Quantum Max Cut on a polyhedron of 6 triangles and 6 quadrilaterals, with weights

On 11 qubits, hᵢⱼ = (1 − SWAPᵢⱼ)/2 projects on a singlet. Bound the top eigenvalue λ of Σ w hᵢⱼ over the 21 edges:
w = 3 on 1–2, 1–3, 1–4, 2–7, 3–6, 4–5, 5–11, 6–9, 7–8, 8–10, 9–10, 10–11
w = 2 on 5–6, 5–7, 6–7
w = 1 on 2–3, 2–4, 3–4, 8–9, 8–11, 9–11

Bounds are rounded outwards (lower ones down, upper ones up). Percentages come from the printed bounds, and the share of λ that the matching achieves is rounded down.

Any state's score bounds λ from below. A maximum cut, {1,4,6,7,10,11} | {2,3,5,8,9}, misses 1–4, 2–3, 6–7, 8–9, 10–11, and scores 38/2 as a product state. Singlets on the matching 1–4, 2–7, 5–11, 6–9, 8–10 leave 1/4 on the other edges, and score 15 + 33/4 = 23.25.

From above, a star of d edges has Σh ≤ (d+1)/2, so the positive parts of 2⟨h⟩ − 1 form a fractional matching. Its dual, yᵢ + yⱼ ≥ w with y = 5/2 on {1,5,6,7,10} and 1/2 on {2,3,4,8,9,11}, gives λ ≤ (48 + 15.5)/2 = 31.75.

Squares of Hermitian operators are nonnegative, and expand by h² = h and {hᵢⱼ, hᵢₖ} = (hᵢⱼ + hᵢₖ − hⱼₖ)/2. Images are under the 12 symmetries generated by (3 4)(5 6)(9 11), (2 3)(6 7)(8 9) and (1 10)(2 8)(3 9)(4 11).
  (7 − 4(h₁,₂ + h₁,₃ + h₁,₄))² = 49 − 24(h₁,₂ + h₁,₃ + h₁,₄) − 8(h₂,₃ + h₂,₄ + h₃,₄), weight 5, 2 images
  (4 − 2(h₂,₇ + h₇,₈) − (h₅,₇ + h₆,₇))² = 16 − 8(h₂,₇ + h₇,₈) − 4.5(h₅,₇ + h₆,₇) − (h₂,₅ + h₂,₆ + h₅,₈ + h₆,₈) − 2h₂,₈ − 0.5h₅,₆, weight 1, 3 images
  (7 − 4(h₂,₇ + h₇,₈) − (h₅,₇ + h₆,₇))² = 49 − 28(h₂,₇ + h₇,₈) − 8.5(h₅,₇ + h₆,₇) − 2(h₂,₅ + h₂,₆ + h₅,₈ + h₆,₈) − 8h₂,₈ − 0.5h₅,₆, weight 4, 3 images
The weighted sum is ≥ 0, with constant 2×5×49 + 3×16 + 3×4×49 = 1126. Dropping non-edges, each coefficient of −h should reach 40w:
  1–2, 1–3, 1–4, 8–10, 9–10, 10–11: 5×24 = 120
  2–3, 2–4, 3–4, 8–9, 8–11, 9–11: 5×8 = 40
  2–7, 3–6, 4–5, 5–11, 6–9, 7–8: 8 + 4×28 = 120
  5–6, 5–7, 6–7: 0.5 + 2×4.5 + 4×0.5 + 2×4×8.5 = 79.5, short by 0.5 each
Since h ≤ 1, λ ≤ (1126 + 1.5)/40 = 28.1875.

Diagonalization certifies 26.1929 ≤ λ ≤ 26.1930. Measured from the lower end, the stars are 21% off and these squares 7.6%. At level k of a hierarchy, a semidefinite program finds the best sum of squares of degree-k polynomials in Paulis or swaps:
  Pauli level 1 (10 moments): λ ≤ 34.3041, 31% off
  swap level 1 (116 moments): λ ≤ 27.1736, 3.7% off
  Pauli level 2 (116 moments, 0.1 s): λ ≤ 26.5340, 1.3% off
  swap level 1 plus products of two edges (541 moments, 1 s): λ ≤ 26.1930, <0.001% off

Uncertified ⟨h⟩ at swap level 1 (in brackets, the top eigenstate), for one edge of each symmetry class: 0.59 (0.58) on 1–2, 0.26 (0.18) on 2–3, 0.71 (0.72) on 2–7, 0.37 (0.30) on 5–6. The relaxation puts 17.644 on the 55 pairs within {1…11}, where a total spin ≥ 1/2 allows (11 − 1)(11 + 3)/8 = 17.5. That constraint alone gives 27.1532, closing 2% of the gap.

Total spin 11/2 scores 0. For each lower total spin S, the top eigenvalue, and its bound from swap level 1 with ⟨hS²⟩ = S(S+1)⟨h⟩ imposed:
  S = 9/2, irrep [10,1], dimension 11 − 1 = 10: 7.5; bound 8.077
  S = 7/2, irrep [9,2], dimension 55 − 11 = 44: 14.113; bound 15.433
  S = 5/2, irrep [8,3], dimension 165 − 55 = 110: 19.840; bound 21.335
  S = 3/2, irrep [7,4], dimension 330 − 165 = 165: 24.269; bound 25.377
  S = 1/2, irrep [6,5], dimension 462 − 330 = 132: 26.193; bound 27.144
Only S = 1/2 has a bound reaching λ.

By the printed squares alone, the matching achieves 23.25/28.1875 ≥ 82.4% of λ.